Choosing moments to bound the energy of an acyclic C₁₃H₁₅ radical in the Hubbard model

The molecule is C₁₃H₁₅, with the SMILES [CH2]C(C=C(C=C)C=C)=C(C=C)C=C. Its 13 carbons, numbered in that order, have one π orbital each, and the 12 bonds are 1–2–3–4–5–6, 7–8, 9–10–11, 12–13, 2–9, 4–7 and 9–12. The Hamiltonian is H = −t Σ hᵢⱼ + U Σ nᵢ↑nᵢ↓, where hᵢⱼ = Σσ (c†ᵢσ cⱼσ + h.c.) hops along a bond. Here t = 1 and U = 4, so energies are in units of t.

E₀ is the lowest energy of this finite lattice model with 13 π electrons. Which of 12 families of constraints raise a lower bound on it most cheaply?

Bounds are rounded outwards (lower ones down, upper ones up), and in the table of candidates, shares between 1.5% and 2% are rounded down. Unless stated otherwise, gaps and percentages come from the printed numbers.

The Hückel levels are ±2.2005, ±1.8727, ±1.2219, ±1 (twice), ±0.3972 and 0, so 13 free electrons leave an open shell, with one in the orbital at 0, at a total of −15.38. With the interaction, the best determinant found gives E₀ ≤ −5.5776, and a matrix-product state of bond dimension 200 gives E₀ ≤ −6.9560. Their difference, 1.3784, serves as the correlation energy.

A ground state chosen with total Sᶻ = ½ makes the matrix ⟨A†B⟩ positive semidefinite for A, B in any list of operators, and has ⟨A†(Σnᵢ − 13)⟩ = ⟨A†(Sᶻ − ½)⟩ = 0, so the least ⟨H⟩ under these conditions is a lower bound. The first list has 1, cᵢσ, nᵢ, nᵢ↑nᵢ↓, cᵢ↑cᵢ↓, the spins Sᵢ and their adjoints. Averaging over particle–hole conjugation and the four permutations of the atoms that preserve H leaves 350 unknown moments, and the bound is −15.3846, which up to rounding is no better than dropping the interaction. No state has the optimal moments found. They make atom 5 empty, single and double with probabilities p₀ = 0.000, p₁ = 1.000 and p₂ = 0.000, for which Cauchy–Schwarz limits √(⟨h₄₅⟩² + ⟨h₅₆⟩²) to √(8p₁)(√p₀ + √p₂) = 0.00, yet they have √(0.861² + 1.788²) = 1.98.

At atom 2 the equations of motion are
  [c₂↑, H] = −c₁↑ − c₃↑ − c₉↑ + 4n₂↓c₂↑,
  [n₂↓c₂↑, H] = 4n₂↓c₂↑ − (n₂↓c₁↑ − S⁻₂c₁↓ + c†₁↓c₂↑c₂↓) − (n₂↓c₃↑ − S⁻₂c₃↓ + c†₃↓c₂↑c₂↓) − (n₂↓c₉↑ − S⁻₂c₉↓ + c†₉↓c₂↑c₂↓).
They suggest some of these 12 candidates, each taken together with adjoints, spin-rotated images and i ↔ j:
- Hubbard operators: nᵢ↓cᵢ↑ on the 13 atoms
- singlet pairs: cᵢ↑cⱼ↓ − cᵢ↓cⱼ↑ on the 12 bonds
- triplet pairs: cᵢ↑cⱼ↑ on the 12 bonds
- spin-dressed electrons: Sᶻᵢcⱼ↑ + S⁻ᵢcⱼ↓ on the 12 bonds
- charge-dressed electrons: nᵢcⱼ↑ on the 12 bonds
- pair-dressed holes: c†ⱼ↓cᵢ↑cᵢ↓ on the 12 bonds
- spin-3/2 operators: S⁺ᵢcⱼ↓ on the 12 bonds
- assisted hops: Σσ (nᵢ,−σ − ½)c†ᵢσ cⱼσ on the 12 bonds
- distant spin dressings: Sᶻᵢcₖ↑ + S⁻ᵢcₖ↓ on the 14 pairs i, k two bonds apart
- distant pairs: cᵢσ cₖσ′ on the 14 pairs i, k two bonds apart
- two-site density matrices: ρ ⪰ 0 on the 12 bonds
- three-site density matrices: ρ ⪰ 0 on the 14 connected triples

Each round tries every candidate left. The table gives the share of the remaining gap that it closes, and in brackets the moments that it adds. Of those that close at least 2% and a third of the round's largest share, the best per added moment is kept. A row ends when its family is kept. We stop after six rounds. Figures for sets whose bounds aren't printed use unrounded values.

candidate | round 1 | round 2 | round 3 | round 4 | round 5 | round 6
Hubbard operators | 88% (122) | 77% (98) | 63% (98)
singlet pairs | 61% (34) | 37% (34)
triplet pairs | 0% (148) | <0.1% (132) | 1% (132) | 0% (132) | 0% (122) | 1% (232)
spin-dressed electrons | 0% (294) | 41% (270) | 67% (270) | 57% (398)
charge-dressed electrons | 69% (276) | 41% (252) | 10% (252) | 19% (380) | 7% (562) | 17% (526)
pair-dressed holes | 59% (260) | 22% (244) | 17% (244) | 12% (372) | 9% (572) | 15% (544)
spin-3/2 operators | 0% (426) | 10% (402) | 33% (402) | 5% (530) | 34% (648) | 15% (648)
assisted hops | 57% (398) | 37% (374) | 12% (374) | <0.1% (374) | 0.4% (364) | 3% (354)
distant spin dressings | 0% (336) | 16% (336) | 46% (336) | 29% (454) | 47% (746) | 32% (731)
distant pairs | 1.9% (225) | 5% (225) | 25% (301) | 4% (283) | 22% (283)
two-site density matrices | 50% (24)
three-site density matrices | 83% (846) | 66% (822) | 73% (812) | 46% (784) | 44% (664) | 28% (636)

round | added | moments | largest block | seconds for the kept set | E₀ ≥ | gap/correlation energy
1 | two-site density matrices | 374 | 18 | 0.3 | −11.2051 | 308%
2 | singlet pairs | 408 | 18 | 0.4 | −9.6428 | 195%
3 | Hubbard operators | 506 | 18 | 0.5 | −7.9466 | 72%
4 | spin-dressed electrons | 904 | 34 | 1.0 | −7.3812 | 31%
5 | distant pairs | 1187 | 35 | 1.7 | −7.2860 | 24%
6 | three-site density matrices | 1823 | 35 | 5.7 | −7.1920 | 17%

The spin-dressed electrons work together with the two-site density matrices: they raise the bound by under 0.001 in round 1, but by 1.746 in round 2. Once the Hubbard operators are in, the gain from three-site density matrices falls from 1.963 to 0.457. Leaving one family out of the final set multiplies its gap by 1.00 (two-site density matrices), 1.09 (singlet pairs), 1.28 (Hubbard operators), 2.2 (spin-dressed electrons), 1.01 (distant pairs) and 1.40 (three-site density matrices).

Here are some uncertified moments of the optima found, beside the symmetry-averaged trial state's. Some spin correlations are left out.

moment | round 1 | round 2 | round 6 | trial state
⟨n₁↑n₁↓⟩ | 0.053 | 0.063 | 0.059 | 0.066
⟨n₂↑n₂↓⟩ | 0.053 | 0.100 | 0.120 | 0.121
⟨n₃↑n₃↓⟩ | 0.051 | 0.084 | 0.096 | 0.098
⟨n₄↑n₄↓⟩ | 0.050 | 0.099 | 0.116 | 0.118
⟨n₅↑n₅↓⟩ | 0.068 | 0.099 | 0.100 | 0.098
⟨h₁₂⟩ | 1.077 | 0.998 | 1.016 | 1.113
⟨h₂₃⟩ | 1.168 | 1.179 | 0.846 | 0.722
⟨h₂₉⟩ | 1.008 | 1.094 | 0.821 | 0.753
⟨h₃₄⟩ | 1.078 | 1.107 | 1.094 | 1.131
⟨h₄₅⟩ | 1.177 | 1.163 | 0.759 | 0.684
⟨S₁·S₂⟩ | – | – | −0.356 | −0.412
⟨S₂·S₃⟩ | – | – | −0.227 | −0.169
⟨S₂·S₉⟩ | – | – | −0.214 | −0.184
⟨S₃·S₄⟩ | – | – | −0.377 | −0.400

The mean occupations per one-electron orbital, each rounded on its own, are:

level | round 1 | round 2 | round 6 | trial state
−2.2005 | 1.930 | 1.934 | 1.856 | 1.844
−1.8727 | 1.955 | 1.950 | 1.833 | 1.814
−1.2219 | 1.820 | 1.839 | 1.748 | 1.725
−1.0000 | 1.999 | 1.999 | 1.703 | 1.698
−0.3972 | 1.740 | 1.714 | 1.514 | 1.525
0.0000 | 1.000 | 1.000 | 1.000 | 1.000
0.3972 | 0.260 | 0.286 | 0.486 | 0.475
1.0000 | 0.001 | 0.001 | 0.297 | 0.301
1.2219 | 0.180 | 0.161 | 0.252 | 0.275
1.8727 | 0.045 | 0.050 | 0.167 | 0.186
2.2005 | 0.070 | 0.066 | 0.144 | 0.156

With the multipliers checked in interval arithmetic, the families kept give −7.1920 ≤ E₀ ≤ −6.9560. For other values of U, here is the bracket with the first list and Hubbard operators, and the share of it that one more family closes.

U | 1 | 2 | 8 | 16
E₀ ≤ | −12.485 | −10.151 | −3.984 | −2.076
E₀ ≥ | −12.691 | −10.696 | −5.037 | −2.797
singlet pairs | 0% | 0% | 0% | 0.2%
triplet pairs | 0% | 0% | 0% | 0%
spin-dressed electrons | 57% | 58% | 57% | 61%
charge-dressed electrons | 26% | 21% | 18% | 16%
pair-dressed holes | 18% | 12% | 5% | 4%
spin-3/2 operators | 2% | 1% | 0.5% | 1%
assisted hops | 0% | 0% | 0% | 0.4%
distant spin dressings | 42% | 36% | 19% | 10%
distant pairs | 0% | 0% | 0% | 0%
two-site density matrices | 0% | 0% | 1% | 1%
three-site density matrices | 20% | 26% | 42% | 48%